The monomer–dimer gas on a three-dimensional net with coordination 2 and 6

The infinite net has sites A, B, C and D in each cell (r₁,r₂,r₃). The bonds are A–B, A–D(−1,0,0), B–B(0,1,0), B–B(0,0,1), B–C, C–C(0,1,0), C–C(0,0,1), C–D, D–D(0,1,0), D–D(0,0,1) and their translates, where a bare letter means cell 0. Dimers cover bonds, no two sharing a site, with activity z = 2. Bound the pressure p = lim (ln Z)/N per site.

Bounds are rounded outwards (lower ones down, upper ones up), and the gaps between them come from the printed numbers.

By Heilmann–Lieb the matching polynomial's roots are real, with squares x ≤ 4(6 − 1) = 20. So p is the mean of g(x) = ½ ln(1 + 2x), whose derivatives alternate in sign. By Godsil, ⟨xᵏ⟩ counts closed walks of length 2k on the tree of self-avoiding paths.

From A, the paths of 1, 2, … steps number 2, 10, 50, 218, 954, and the closed walks of 2, 4, … steps 2, 2² + 2×5 = 14, 2³ + 2×2×10 + 2×5² + 50 = 148, then 1854 and 25396.
From B or D, the paths of 1, 2, … steps number 6, 26, 114, 502, 2230, and the closed walks of 2, 4, … steps 6, 6² + 1 + 5×5 = 62, 6³ + 2×6×26 + 1² + 5×5² + 114 = 768, then 10442 and 150320.
From C, the paths of 1, 2, … steps number 6, 30, 142, 622, 2710, and the closed walks of 2, 4, … steps 6, 6² + 6×5 = 66, 6³ + 2×6×30 + 6×5² + 142 = 868, then 12434 and 187204.
With seven rings of 4 bonds per cell, the mean first departs from that on the tree of all non-reversing paths at k = 4: 8807 − 8×7/4 = 8793.

For k = 0, 1, …, the moments mₖ = ⟨xᵏ⟩ begin 1, 5, 51, 638, 8793, 128310, 1944504, 30272240. The means of (20 − x)xᵏ begin 15, 49, 382, 3967, 47550, 621696.

A Gauss, Radau or Lobatto rule replaces the spectrum by a few weighted nodes with the same moments up to order K, fixing none, one or both ends of x's range as nodes. The others are the roots of a polynomial that is orthogonal under the weight which vanishes at those ends. The rule integrates a Hermite interpolant of g, whose remainder has one sign, so rules with a node at 0 give lower bounds and the others upper bounds.
K = 1: Lobatto gives (3/4) g(0) + (1/4) g(20), so p ≥ 0.464.
   Gauss gives g(5), so p ≤ 1.199.
K = 2: Radau gives (26/51) g(0) + (25/51) g(51/5), so p ≥ 0.750.
   Radau gives (225/251) g(49/15) + (26/251) g(20) ≈ 0.9051 + 0.1923, so p ≤ 1.098.
K = 3: Lobatto gives 0.4357 g(0) + 0.5150 g(382/49) + 0.04925 g(20) ≈ 0 + 0.723 + 0.091, so p ≥ 0.814.
   Gauss, from the roots of 26x² − 383x + 589, gives 0.71041 g(1.7444) + 0.2896 g(12.99) ≈ 0.5334 + 0.4771, so p ≤ 1.011.
K = 4: Radau, from the roots of 589x² − 11427x + 41399, gives 0.3455 g(0) + 0.4655 g(4.821) + 0.1890 g(14.58) ≈ 0 + 0.550 + 0.322, so p ≥ 0.872.
   Radau, from the roots of 3329x² − 40787x + 48459, gives 0.64148 g(1.333) + 0.33317 g(10.92) + 0.025346 g(20) ≈ 0.417 + 0.521 + 0.047, so p ≤ 0.985.
K = 5: Lobatto, from the roots of 48459x² − 814556x + 2427011, gives 0.3091 g(0) + 0.4451 g(3.871) + 0.2321 g(12.94) + 0.01367 g(20) ≈ 0 + 0.4825 + 0.3820 + 0.0254, so p ≥ 0.889.
   Gauss, from the roots of 14303x³ − 344123x² + 1986900x − 1509541, gives 0.54295 g(0.8926) + 0.32606 g(7.591) + 0.13099 g(15.58) ≈ 0.2781 + 0.4539 + 0.2273, so p ≤ 0.960.

Gaps are relative to the last row's midpoint, p ≈ 0.929, and K = 9 is skipped.
K | p ≥ | p ≤ | gap/p
6 | 0.908 | 0.951 | 4.6%
7 | 0.914 | 0.942 | 3.0%
8 | 0.920 | 0.939 | 2.0%
10 | 0.9258 | 0.9333 | 0.81%
11 | 0.9267 | 0.9317 | 0.54%
These rules and 11 exact moments took 2 s. The Mayer series begins 5 − 51 + 2552/3 − 17586 ≈ −16781, with growing terms. At K = 8, knowing only x ≤ 40 gives p ≤ 0.941, and having no ceiling p ≤ 0.942, which multiply the gap by 1.1 and 1.2.

The covered share of the sites is ρ = ⟨zx/(1 + zx)⟩. Its derivatives in x alternate too, and the rules without the top node are Padé approximants. These are the first few.
ρ ≤ 5z/(1 + 5z) ≤ 0.9091
ρ ≥ 25z/(5 + 51z) ≥ 0.4672
ρ ≤ (130z + 589z²)/(26 + 383z + 589z²) ≤ 0.8311
ρ ≥ (2945z + 27096z²)/(589 + 11427z + 41399z²) ≥ 0.6044
ρ ≤ (71515z + 991162z² + 1509541z³)/(14303 + 344123z + 1986900z² + 1509541z³) ≤ 0.7809
K = 11 gives 0.708 ≤ ρ ≤ 0.729. The Bethe approximation, which ignores rings, gives p ≈ 0.9287, and that is not excluded by the bounds.